Ground state of a quantum graph with one independent loop and nine Dirichlet ends

The wires are AB, BC, BD, CE, CF, DG, EM, FI, GH, GJ, IL, JK, JM, AO, AO, DO, EO, FO, HO, HO, IO, MO of length 1. On each, the Hamiltonian is −d²/dx². At an end marked O, ψ = 0. At the vertices A to M, ψ is continuous and its outgoing slopes add up to zero. Bound the lowest level λ₁.

Bounds are rounded outwards (lower ones down, upper ones up), and the tabulated energies are rounded up. Gaps come from the printed bounds.

The total length is 22, and cutting IL or JK would isolate a part from O, so rearrangement onto an interval with one free end gives λ₁ ≥ π²/1936 ≥ 0.00509.

The torsion function w solves −w″ = 1. Its vertex values, named after the vertices, obey Σ(own − neighbour's)/ℓ = Σℓ/2, summed over a vertex's wires, of lengths ℓ:

6A − 2B = 3
−2A + 6B − 2C − 2D = 3
−2B + 6C − 2E − 2F = 3
−2B + 6D − 2G = 3
−2C + 6E − 2M = 3
−2C + 6F − 2I = 3
−2D + 6G − 2H − 2J = 3
−2G + 6H = 3
−2F + 6I − 2L = 3
−2G + 6J − 2K − 2M = 3
−2J + 2K = 1
−2I + 2L = 1
−2E − 2J + 6M = 3

So (A, B, C, D, E, F, G, H, I, J, K, L, M) = (475, 924, 975, 821, 776, 724, 1038, 513, 696, 1279, 1446, 863, 852)/334.

wire | ℓ | w, with x from the first end | maximum | ∫w | ∫w²
AB | 1 | 475/334 + 308x/167 − x²/2 | 2.766 at B | 2.178 | 4.89
BC | 1 | 462/167 + 109x/167 − x²/2 | 2.979 at x = 109/167 | 2.926 | 8.57
BD | 1 | 462/167 + 32x/167 − x²/2 | 2.785 at x = 32/167 | 2.696 | 7.28
CE | 1 | 975/334 − 16x/167 − x²/2 | 2.919 at C | 2.705 | 7.35
CF | 1 | 975/334 − 42x/167 − x²/2 | 2.919 at C | 2.627 | 6.95
DG | 1 | 821/334 + 192x/167 − x²/2 | 3.108 at G | 2.866 | 8.25
EM | 1 | 388/167 + 243x/334 − x²/2 | 2.588 at x = 243/334 | 2.520 | 6.36
FI | 1 | 362/167 + 139x/334 − x²/2 | 2.254 at x = 139/334 | 2.209 | 4.88
GH | 1 | 519/167 − 179x/167 − x²/2 | 3.108 at G | 2.405 | 5.99
GJ | 1 | 519/167 + 204x/167 − x²/2 | 3.829 at J | 3.552 | 12.66
IL | 1 | 348/167 + x − x²/2 | 2.584 at L | 2.417 | 5.86
JK | 1 | 1279/334 + x − x²/2 | 4.3293 at K | 4.163 | 17.35
JM | 1 | 1279/334 − 130x/167 − x²/2 | 3.829 at J | 3.273 | 10.85
AO | 1 | 475/334 − 154x/167 − x²/2 | 1.422 at A | 0.794 | 0.80
AO | 1 | 475/334 − 154x/167 − x²/2 | 1.422 at A | 0.794 | 0.80
DO | 1 | 821/334 − 327x/167 − x²/2 | 2.458 at D | 1.312 | 2.23
EO | 1 | 388/167 − 609x/334 − x²/2 | 2.323 at E | 1.245 | 2.00
FO | 1 | 362/167 − 557x/334 − x²/2 | 2.168 at F | 1.167 | 1.76
HO | 1 | 513/334 − 173x/167 − x²/2 | 1.536 at H | 0.851 | 0.92
HO | 1 | 513/334 − 173x/167 − x²/2 | 1.536 at H | 0.851 | 0.92
IO | 1 | 348/167 − 529x/334 − x²/2 | 2.084 at I | 1.125 | 1.63
MO | 1 | 426/167 − 685x/334 − x²/2 | 2.551 at M | 1.359 | 2.39

For a positive function, the least value of −w″/w is a lower bound (Barta), so λ₁ ≥ 1/max w ≥ 0.2309. As a trial state, w gives λ₁ ≤ ∫w/∫w² ≈ 46.04/120.7, at most 0.3815.

Grounding one more vertex (ψ = 0 there) gives a lowest level of at most λ₂. The new torsion function peaks at 4.218 for A, 3.866 for B, 147/38 for C, 3.537 for D, 3.644 for E, 171/41 for F, 2.544 for G, 3.844 for H, 111/26 for I, 2.573 for J, 2.768 for K, 4.301 for L and 2.676 for M. With G grounded it has A = 661/542, B = 585/271, C = 1375/542, D = 661/542, E = 525/271, F = 546/271, H = 1/2, I = 544/271, J = 1023/542, K = 647/271, L = 1359/542, M = 481/271 and peaks on BC, so Barta gives λ₂ ≥ 0.393.

With more digits, the energy of w is 46.03693/120.6935 ≈ 0.381437, and its variance is 22/120.6935 − 0.381437² ≈ 0.036786. Temple's bound is 0.381437 − 0.036786/(0.393 − 0.381437), which leaves nothing. Each further step solves −v″ = w and replaces w by v. The table gives its energy and variance, and Temple's bound both with λ₂ ≥ 0.393 and with λ₂ ≥ 0.586, which an exact count of levels proves.

step | upper | variance | lower, with 0.393 | with 0.586 | smaller gap/upper | time so far
1 | 0.3815 | 0.036786 | no bound | 0.2016 | 47% | <1 ms
2 | 0.3635 | 0.001814 | 0.3020 | 0.3553 | 2.3% | 3 ms
3 | 0.3593 | 0.000557 | 0.3427 | 0.3568 | 0.70% | 6 ms
4 | 0.35777 | 0.0002003 | 0.35208 | 0.35689 | 0.25% | 9 ms

With the bound on λ₂ at 1.64 times the last energy, this converges slowly. On a wire of length ℓ, a solution of energy k² is fixed by its end values, which allows an exact count. The number of levels below k² is Σ⌊kℓ/π⌋ plus the number of negative Gaussian pivots of the vertex matrix with diagonal Σ cot kℓ and off-diagonals −1/sin kℓ.

Here every kℓ is below π, so only the pivots count.

k | pivots, A to M | count
0.5974 | 4.41, 3.69, 3.55, 3.35, 3.47, 3.21, 3.42, 3.49, 3.42, 3.24, 0.494, 0.542, 0.00051 | 0
0.5975 | 4.41, 3.69, 3.55, 3.35, 3.46, 3.21, 3.42, 3.49, 3.41, 3.24, 0.494, 0.541, −0.0026 | 1

The count alone gives 0.35688 ≤ λ₁ ≤ 0.35701. The iteration's best lower bound is sharper, so in all 0.35689 ≤ λ₁ ≤ 0.35701.